Sturmian bounds for H₆⁵⁺ as a piece of the square lattice

Nuclei 1–6, each of charge 1, are fixed in the xy plane at (0,0), (0,1), (0,2), (1,0), (1,1) and (2,1), in units of 2.5. An electron in ℝ³, at distances r₁, …, r₆ from them, has H = −½Δ − 1/r₁ − … − 1/r₆ in atomic units. We enclose its ground energy E.

Bounds are rounded outwards (lower ones down, upper ones up), and the ratios Mv/v up for E's lower bound and down for its upper one. Gaps and percentages of −E come from the printed bounds.

The point group is Cs, and no two sites are equivalent. The table gives the distances Rᵢⱼ, the potential of the other charges Zⱼ, and ⟨H⟩ (rounded up) in each nucleus's own 1s orbital. Distances, overlaps and matrices are shown rounded, but used unrounded.
site | to 1 | to 2 | to 3 | to 4 | to 5 | to 6 | Σ Zⱼ/Rᵢⱼ | 1s energy
1 | 0 | 2.5 | 5 | 2.5 | 3.54 | 5.59 | 1.46 | −1.94
2 | 2.5 | 0 | 2.5 | 3.54 | 2.5 | 5 | 1.68 | −2.15
3 | 5 | 2.5 | 0 | 5.59 | 3.54 | 5.59 | 1.24 | −1.73
4 | 2.5 | 3.54 | 5.59 | 0 | 2.5 | 3.54 | 1.54 | −2.02
5 | 3.54 | 2.5 | 3.54 | 2.5 | 0 | 2.5 | 1.77 | −2.23
6 | 5.59 | 5 | 5.59 | 3.54 | 2.5 | 0 | 1.24 | −1.73
Site 5 gives E ≤ −2.23, and merging all 6 units of charge gives E ≥ −18.

In the inner product of −½Δ + k²/2, k/rᵢ = Σₙ Pᵢₙ/n, where Pᵢₙ projects on the n² Sturmians of shell n about site i (hydrogen orbitals, all with exponent k). So H ≥ −k²/2 exactly when K = Σ ZᵢPᵢₙ/n is at most k (Birman–Schwinger). Past shell N, replacing 1/n by 1/(N+1) raises K and gives a lower bound on E, while replacing it by 0 gives an upper bound. As Σₙ Pᵢₙ = 1, either leaves a finite matrix.

For N = 1, K ≤ 3 + ½Σ ZᵢPᵢ₁, and that sum's nonzero eigenvalues are those of Mᵢⱼ = S(Rᵢⱼ)Zⱼ, with the overlap S(R) = (1+kR)e^(−kR). For a positive v, the top one lies between the least and greatest (Mv)ᵢ/vᵢ (Collatz–Wielandt). At k = 3.55, S(2.5) = 0.0014 and the rest are under 0.0005. With v = 1 the greatest ratio is 1.005. So K ≤ 3 + 1.005/2 ≤ 3.55, and E ≥ −6.30125.
For the upper bound, K ≥ Σ ZᵢPᵢ₁. At k = 1.35, S(2.5) = 0.150, S(3.54) = 0.049, S(5) = 0.0091 and S(5.59) = 0.0045. Here are M and a v:
M | 1 | 2 | 3 | 4 | 5 | 6 | v | Mv/v
1 | 1 | 0.150 | 0.009 | 0.150 | 0.049 | 0.005 | 2 | 1.355
2 | 0.150 | 1 | 0.150 | 0.049 | 0.150 | 0.009 | 2 | 1.427
3 | 0.009 | 0.150 | 1 | 0.005 | 0.049 | 0.005 | 1 | 1.428
4 | 0.150 | 0.049 | 0.005 | 1 | 0.150 | 0.049 | 2 | 1.374
5 | 0.049 | 0.150 | 0.049 | 0.150 | 1 | 0.150 | 2 | 1.447
6 | 0.005 | 0.009 | 0.005 | 0.049 | 0.150 | 1 | 1 | 1.428
So K reaches 1.355 ≥ 1.35, and E ≤ −0.91125.

More shells, with k tuned, give these bounds in interval arithmetic. Only functions invariant under Cs are needed, as the ground state is positive.
N | functions | tail 6/(N+1) | lower | upper | gap/(−E) | time
1 | 6 | 3 | −6.14 | −0.95 | 219% | 50 ms
2 | 24 | 2 | −3.61 | −1.35 | 95% | 40 ms
3 | 60 | 3/2 | −2.75 | −1.76 | 42% | 40 ms
4 | 120 | 6/5 | −2.51 | −2.06 | 19% | 60 ms
6 | 336 | 6/7 | −2.407 | −2.326 | 3.4% | 0.1 s
8 | 720 | 2/3 | −2.391 | −2.363 | 1.2% | 0.4 s
11 | 1716 | 1/2 | −2.385 | −2.374 | 0.46% | 4.1 s
From N = 6 to 11 the gap falls like N^−3.3. The upper bound passes site 5's −2.23 by N = 6. An uncertified Ritz calculation in 294 Gaussians gives −2.381.

A cut only misprices the weight beyond it. Here, uncertified, are the N = 11 trial state's weights ⟨Pᵢₙ⟩ in percent, the Gaussians' ⟨1/rᵢ⟩ = −∂E/∂Zᵢ, and the same derivative of the N = 2 lower bound.
site | n=1 | 2 | 3 | 4 | 5 | 6 | 7 | n>7 | ⟨1/rᵢ⟩ | at N=2
1 | 5.3 | 12.1 | 23.9 | 28.9 | 17.9 | 5.9 | 2.0 | 4.0 | 0.420 | 1.16
2 | 18.8 | 22.9 | 25.3 | 20.2 | 8.4 | 1.8 | 0.7 | 1.9 | 0.611 | 1.33
3 | 0.8 | 3.3 | 11.7 | 24.6 | 27.8 | 17.7 | 7.1 | 7.0 | 0.299 | 0.942
4 | 9.4 | 17.0 | 27.2 | 26.6 | 12.2 | 3.2 | 1.5 | 2.9 | 0.490 | 1.18
5 | 32.1 | 28.7 | 21.3 | 12.0 | 3.5 | 0.7 | 0.5 | 1.2 | 0.761 | 1.35
6 | 0.9 | 3.8 | 13.1 | 25.7 | 26.3 | 15.3 | 6.9 | 8.0 | 0.305 | 0.942
So ⟨−½Δ⟩ ≈ −2.381 + 0.420 + 0.611 + 0.299 + 0.490 + 0.761 + 0.305 ≈ 0.51. Cutting only some sites from 8 shells to 2 drops the lower bound from −2.391 to −2.581 for {6} (8.0% of −E), −2.580 for {3} (8.0%), −2.520 for {1} (5.4%), −2.494 for {4} (4.3%), −2.465 for {2} (3.1%) and −2.435 for {5} (1.9%).

Taking one nucleus away, with the others fixed, releases its repulsion less the rise in E:
removed | N | new E | repulsion lost | net energy released
1 | 10 | [−2.034, −2.021] | [1.461, 1.462] | [1.097, 1.122]
2 | 10 | [−1.951, −1.936] | [1.682, 1.683] | [1.233, 1.260]
3 | 10 | [−2.112, −2.101] | [1.240, 1.241] | [0.956, 0.979]
4 | 12 | [−1.9966, −1.9887] | [1.544, 1.545] | [1.147, 1.168]
5 | 10 | [−1.879, −1.861] | [1.765, 1.766] | [1.241, 1.271]
6 | 10 | [−2.112, −2.101] | [1.240, 1.241] | [0.956, 0.979]
These bounds don't decide whether losing 2 or 5 releases most.